Zero-point energy of ⁶⁴Zn⁷⁹Br from local energies

The ²Σ⁺ state of ⁶⁴Zn⁷⁹Br, not rotating and with electron spin ignored, is modelled in cm⁻¹ on the whole line by

H = −0.9355 d²/dx² + V, V = 20660y² + 100y³ + 600y⁴, y = 1 − e⁻ˣ < 1.

Here x = 1.4(r − 2.308) for a bond length r in Å, and the reduced mass 35.319 u gives the kinetic coefficient K = 0.9355. V was fitted to CCSD(T)/def2-TZVPP energies from 2.12 to 2.67 Å (rms error 0.4 cm⁻¹ about its unrounded minimum) and made to keep a single well outside that range; the rounded numbers define H.

Enclose the lowest eigenvalue E₀, and test the spectroscopic formulas for ⁶⁴Zn⁷⁹Br against it. All claims are about this model, not about experiment.

Bounds, including any figure marked "at least", are rounded outwards (lower ones down, upper ones up). Slacks and percentages come from the printed numbers.

Expanding, V = 20660(x² − 0.9952x³ + 0.6051x⁴ + …). Perturbation theory then gives levels Y₀₀ + ωₑ(v + ½) − ωₑxₑ(v + ½)², with ωₑ = 2√(0.9355·20660) = 278.0462551, ωₑxₑ = 0.8879963 and Dunham's constant Y₀₀ = 0.0096174.

A Morse curve D(y − η)² has levels (2v + 1)√(KD)(1 − η) − K(v + ½)². With D = 20660 and η = −9×10⁻⁶, V minus that curve is about −1.6735×10⁻⁶ − 0.37188y + 100y³ + 600y⁴, which is at least −0.008 (lowest at y = 0.031). So

E₀ ≥ √(0.9355·20660)·1.000009 − 0.9355/4 − 0.008 ≥ 138.782.

For A = d/dx + W(y), H = K A†A + U with U = V − KW² + K(1 − y)dW/dy, so E₀ ≥ min U. A linear W repeats the Morse comparison. A term wy² in W would cancel the 100y³ at w ≈ 0.360, and keeps U bounded below for |w| < √(600/0.9355) = 25.3. Take

W = −0.49758 + 148.62y + 0.36y²,
U ≈ 138.8024 + 0.0006354y − 3.573y² − 0.1045y³ + 599.9y⁴.

U has minima 138.7971 at y = −0.055 and 138.7971 at y = 0.055, so E₀ ≥ 138.797. That removes 52% of the Morse bound's slack. It is still 0.014 under the best upper bound below, 138.8106945. In an uncertified grid solution the discarded K⟨A†A⟩ accounts for under 10⁻⁵ cm⁻¹, and the rest is the mean of U above the bound.

From above, take φ = exp(−148.2x − 148.7e⁻ˣ). Integrating by parts, 297.4⟨yⁿ⁺¹⟩ = (1 − n)⟨yⁿ⟩ + n⟨yⁿ⁻¹⟩, so ⟨y⟩ = 0.003362, ⟨y²⟩ = 0.00336247478, ⟨y³⟩ = 1.1306×10⁻⁵ and ⟨y⁴⟩ = 3.38427×10⁻⁵. The kinetic energy is 0.9355·148.2/2, and

E₀ ≤ ⟨H⟩ ≈ 69.3205500 + 69.4687290 + 0.0011306 + 0.0203056, at most 138.810716.

The local energy Hφ/φ ≈ 138.875 − 25.49y² + 100y³ + 600y⁴ has variance σ² = 0.010383. Also V ≥ 20670y² − 0.3, which puts E₁ above 414.7. Temple's inequality, E₀ ≥ ⟨H⟩ − σ²/(E₁ − ⟨H⟩), then lowers ⟨H⟩ by 0.010383/(414.7 − 138.810716) ≈ 0.0000376, to E₀ ≥ 138.810677.

Now multiply φ by a polynomial F(y). Any positive ψ gives Barta's bound E₀ ≥ min Hψ/ψ, which is the factorization with W = −ψ′/ψ; a linear program chooses F for it. Temple's bound uses the F of lowest energy (Ritz's). Each slack is the distance below 138.8106945, relative to the anharmonic shift |E₀ − ωₑ/2| = 0.212.

degree ≤ | Barta | slack | Temple | slack | Ritz (upper) | time
0 | 137.98 | 392% | 138.810677 | 0.0083% | 138.810716 | 200 ms
2 | 138.788 | 11% | 138.8106888 | 0.0027% | 138.8106971 | 400 ms
4 | 138.795 | 7.4% | 138.8106943 | 9.4×10⁻⁵% | 138.8106945 | 400 ms
6 | 138.81048 | 0.10% | 138.8106944 | 4.7×10⁻⁵% | 138.8106945 | 800 ms
8 | 138.8106881 | 0.0030% | 138.8106944 | 4.7×10⁻⁵% | 138.8106945 | 1.4 s

Barta's certificate for degree ≤ 6 is F = 1 − 0.0023191y + 0.034464y² − 0.09225y³ − 0.6096y⁴ − 0.458y⁵ + 0.13y⁶. Its local energy dips to 138.810486 at y = −0.113, 138.810487 at y = −0.008 and 138.810485 at y = 0.089, while φ has an rms width of 0.058 in y. Sturm's theorem shows that neither F nor (H − 138.81048)(Fφ)/φ has a root with y ≤ 1.

Barta's bound passes Temple's for φ alone at degree 8. For ⁶⁴Zn⁷⁹Br the best enclosure is 138.8106944 ≤ E₀ ≤ 138.8106945 cm⁻¹. Hence ωₑ/2 = 139.023 is too high by at least 0.21, ωₑ/2 − ωₑxₑ/4 = 138.80113 is too low by at least 0.0095 and ωₑ/2 − ωₑxₑ/4 + Y₀₀ = 138.8107459 is too high by at least 5.1×10⁻⁵.

Gaps and ratios use the printed bounds unless stated. Intermediate decimals and uncertified values are each rounded from full precision. The final lower bound is the table's at degree 6, and the worked certificates are lower rungs.